Magnetization steps of spins 5/2 on a gyroelongated triangular pyramid

All 7 sites have spin s = 5/2. H = Σ J Sᵢ·Sⱼ over 15 bonds:
J = 1 on 1–2, 1–3, 1–4, 1–5, 1–7, 2–3, 2–5, 2–6, 2–7, 3–4, 3–6, 3–7, 4–5, 4–6, 5–6
Bound the lowest energy E(S) of each total spin. With M the total Sᶻ, which M are provably the ground state's in H − hM?

Bounds on E(S) are rounded outwards (lower ones down, upper ones up), and the largest ε is rounded up. Gaps, steps and percentages come from the printed numbers.

The polarized state has E(35/2) = 15×6.25 = 93.75. A magnon Σ uᵢS⁻ᵢ lowers this by ε if εuᵢ = Σⱼ J sⱼ(uᵢ − uⱼ). Here Σⱼ J sⱼ is 12.5 on {1,2,3}, 10 on {4,5,6} and 7.5 on {7}, which leads to ε(ε² − 20ε + 175/2)(ε² − (55/2)ε + 725/4)² = 0. The largest ε is the top root of ε² − (55/2)ε + 725/4, just under 16.5451 (2-fold). With each spin split into 2s spins 1/2, magnons are bosons whose hard cores and SᶻSᶻ repulsion (J > 0) only raise the energy, so E(35/2 − k) ≥ 93.75 − 16.5451k, and ε is the saturation field.

For S = 5/2, split H − 2M into solvable pieces, whose minima add up to a lower bound. S(A) sums the spins on the sites A. M′ is a piece's own M:
  0.5 S(1,4,5)² − M′ is least at spin 1/2: 0.5×0.75 − 1×(1/2) = −0.125; likewise S(2,5,6)² and S(3,4,6)²
  0.5 S(1,2,3,7)² − M′ is least at spin 0: 0.5×0 − 1×0 = 0
The pieces' fields total 2×1 = 2 on 1…6; 1 on 7. The field missing on single spins costs at most 1×(5/2) = 2.5. Subtract the squares' s(s+1) terms, 56.875. The sum is −3×0.125 − 2.5 − 56.875 = −59.75, so at M = S, E(S) ≥ −59.75 + 2S.

A moment bound minimizes ⟨H⟩ requiring only ⟨O†O⟩ ≥ 0 for spin polynomials O of a given degree (at degree 3, scalars and vectors on connected sites), and that S² acts as S(S+1) in the moments used. From degree 2 it also uses two facts about a sector's lowest state: ⟨[H, Sᵢ·Sⱼ×Sₖ]⟩ = 0, and ⟨[O, [H, O]]⟩ ≥ 0 for O = Σ c Sᵢ·Sⱼ. At S = 5/2 the sizes are 6 (<0.1 s), 56 (<0.1 s) and 347 (0.3 s) moments. Certified bounds on E(S), with the pieces retuned for each S:
S | multiplets | magnons ≥ | pieces ≥ | degree 1 ≥ | degree 2 ≥ | degree 3 ≥ | trial ≤
33/2 | 6 | 77.20 | 76.25 | 65.55 | 77.17 | 77.20 | 77.21
31/2 | 21 | 60.65 | 59.75 | 50.25 | 61.61 | 61.67 | 61.68
29/2 | 56 | 44.11 | 44.25 | 35.97 | 47.06 | 47.15 | 47.17
27/2 | 126 | 27.56 | 30.75 | 22.71 | 33.54 | 33.66 | 33.68
25/2 | 252 | 11.02 | 17.75 | 10.47 | 21.03 | 21.17 | 21.21
23/2 | 455 | −5.53 | 6.25 | −0.75 | 9.53 | 9.71 | 9.76
21/2 | 750 | −22.07 | −4.75 | −10.96 | −0.94 | −0.73 | −0.67
19/2 | 1140 | −38.62 | −14.25 | −20.14 | −10.39 | −10.15 | −10.08
17/2 | 1610 | −55.16 | −23.25 | −28.30 | −18.83 | −18.54 | −18.47
15/2 | 2121 | −71.71 | −30.75 | −35.44 | −26.24 | −25.92 | −25.83
13/2 | 2604 | −88.25 | −37.75 | −41.56 | −32.63 | −32.27 | −32.17
11/2 | 2975 | −104.80 | −43.25 | −46.65 | −38.00 | −37.60 | −37.48
9/2 | 3150 | −121.34 | −48.25 | −50.72 | −42.35 | −41.91 | −41.75
7/2 | 3060 | −137.89 | −51.75 | −53.77 | −45.68 | −45.18 | −45.00
5/2 | 2666 | −154.43 | −54.75 | −55.79 | −47.97 | −47.41 | −47.22
3/2 | 1974 | −170.98 | −55.75 | −56.76 | −49.06 | −48.55 | −48.32
1/2 | 1050 | −187.52 | −55.75 | −56.64 | −49.04 | −48.58 | −48.38

Relative to the spectrum's width, about 93.75 + 48.38 = 142.13, the worst gaps to the trial energies are 97.9% for magnons (at S = 1/2), 5.3% for pieces (at S = 5/2), 8.2% for degree 1 (at S = 33/2), 0.53% for degree 2 (at S = 5/2) and 0.16% for degree 3 (at S = 3/2).

M = S is lowest wherever its trial energy − hS is below the lower bound − hS′ of every other spin S′. That proves these steps below saturation:
  M = 3/2 between h = −48.32 + 48.58 = 0.26 and −47.41 + 48.32 = 0.91
  M = 5/2 between h = −47.22 + 48.55 = 1.33 and −45.18 + 47.22 = 2.04
  M = 7/2 between h = −45 + 47.41 = 2.41 and −41.91 + 45 = 3.09
  M = 9/2 between h = −41.75 + 45.18 = 3.43 and −37.6 + 41.75 = 4.15
  M = 11/2 between h = −37.48 + 41.91 = 4.43 and −32.27 + 37.48 = 5.21
  M = 13/2 between h = −32.17 + 37.6 = 5.43 and −25.92 + 32.17 = 6.25
  M = 15/2 between h = −25.83 + 32.27 = 6.44 and −18.54 + 25.83 = 7.29
  M = 17/2 between h = −18.47 + 25.92 = 7.45 and −10.15 + 18.47 = 8.32
  M = 19/2 between h = −10.08 + 18.54 = 8.46 and −0.73 + 10.08 = 9.35
  M = 21/2 between h = −0.67 + 10.15 = 9.48 and 9.71 + 0.67 = 10.38
  M = 23/2 between h = 9.76 + 0.73 = 10.49 and 21.17 − 9.76 = 11.41
  M = 25/2 between h = 21.21 − 9.71 = 11.5 and 33.66 − 21.21 = 12.45
  M = 27/2 between h = 33.68 − 21.17 = 12.51 and 47.15 − 33.68 = 13.47
  M = 29/2 between h = 47.17 − 33.66 = 13.51 and 61.67 − 47.17 = 14.5
  M = 31/2 between h = 61.68 − 47.15 = 14.53 and 77.2 − 61.68 = 15.52
  M = 33/2 between h = 77.21 − 61.67 = 15.54 and 93.75 − 77.21 = 16.54
The widest of these, at 33/35 of the full M, spans 6.0% of the saturation field. The table leaves M = 1/2 undecided.